A two-electron ZnSe quantum dot in a magnetic field

Two electrons move in a continuous plane with ħω₀ = 10 meV of parabolic confinement and a perpendicular field of 3 T. ZnSe is modelled by one band with m* = 0.16, dielectric constant 9 and |g*| = 1.1, taking 1 hartree = 27211.4 meV and μ_B = 0.057884 meV/T as exact. Is the ground state a singlet or a triplet?

Bounds on ε, on energies and on the fields at which levels change order are rounded outwards (lower ones down, upper ones up). Percentages come from the printed bounds.

In meV, ½ħω_c = 0.057884 × 3/0.16 = 1.0853250, ħω = √(10² + 1.0853250²) = 10.058724, and the effective hartree is 27211.4 × 0.16/9² = 53.750914. So the relative motion is p² + r²/4 + λ/r with λ = √(53.750914/10.058724) = 2.3116468. If λ/r raises its lowest level of angular momentum m by ε, the energy is 10.058724(2 + m + ε) − 1.0853250m, less 1.1 × 0.057884 × 3 = 0.1910172 for the triplets of odd m. Only m ≥ 0 can win.

In the free state, Bazley gives ε ≥ min(λ/⟨r⟩, 2), and first order ε ≤ λ⟨r⟩/(2m + 1). The tangent 1/r ≥ 3/2a − r²/2a³ leaves an oscillator.
m | ⟨r⟩ | Bazley | a | tangent | first order
0 | √(π/2) | 1.844 | 1.9 | 1.8250 + 1(√0.3260 − 1), so 1.395 | 2.898
1 | (3/2)√(π/2) | 1.229 | 2.3 | 1.5076 + 2(√0.6200 − 1), so 1.082 | 1.449
2 | (15/8)√(π/2) | 0.983 | 2.6 | 1.3336 + 3(√0.7370 − 1), so 0.909 | 1.087

Now let f be that state times n powers of r. Rayleigh–Ritz gives upper bounds, and the inner projection λ/r ≥ λ|g⟩⟨g|r|g⟩⁻¹⟨g|, on the functions g = (free Hamiltonian − energy)f, gives lower ones.
m | at λ = 0 | simple bounds | n = 8
0 | 20.117 | [38.665, 49.268] | [39.39431, 39.39432]
1 | 28.900 | [41.262, 43.475] | [42.00646, 42.00647]
2 | 38.064 | [47.951, 48.999] | [48.44666, 48.44667]
The tangent at a = 3 puts m = 3 above 54.866 even with the Zeeman term, and rises by about 8.1 for each further m. So the ground state is the m = 0 singlet, with the m = 1 triplet 2.61214 to 2.61216 meV higher. Of the listed m, the simple bounds would leave m = 0 and 1 open.

The first five m have these energies at other fields, where a higher m may lie lower.
B (T) | ħω | λ | m = 0 | m = 1 | m = 2 | m = 3 | m = 4
0 | √(100 + 0²) = 10.00 | 2.318 | [39.205, 39.206] | [43.064, 43.065] | [50.350, 50.351] | [58.799, 58.800] | [67.775, 67.776]
0.75 | √(100 + 0.2713²) = 10.00 | 2.318 | [39.217, 39.218] | [42.759, 42.760] | [49.824, 49.825] | [57.958, 57.959] | [66.713, 66.714]
1.5 | √(100 + 0.5427²) = 10.01 | 2.317 | [39.253, 39.254] | [42.481, 42.482] | [49.332, 49.333] | [57.156, 57.157] | [65.698, 65.699]
4.5 | √(100 + 1.628²) = 10.13 | 2.303 | [39.628, 39.629] | [41.638, 41.639] | [47.692, 47.693] | [54.347, 54.348] | [62.105, 62.106]
6 | √(100 + 2.171²) = 10.23 | 2.292 | [39.952, 39.953] | [41.376, 41.377] | [47.066, 47.067] | [53.175, 53.176] | [60.581, 60.582]
9 | √(100 + 3.2560²) = 10.517 | 2.261 | [40.858, 40.859] | [41.150, 41.151] | [46.182, 46.183] | [51.273, 51.274] | [58.054, 58.055]

These selected pairs of levels provably change order:
m | n | between (T) | width/upper end | time
0 and 1 | 2 | 9.13 and 10.03 | 9.0% | 0.34 s
0 and 1 | 3 | 9.7957 and 9.7970 | 0.013% | 0.26 s
0 and 1 | 4 | 9.79624 and 9.79628 | 0.00041% | 0.23 s
0 and 1 | 6 | 9.79625 and 9.79626 | 0.00010% | 0.23 s
1 and 3 | 8 | 41.38748 and 41.38749 | 2.4×10⁻⁵% | 0.27 s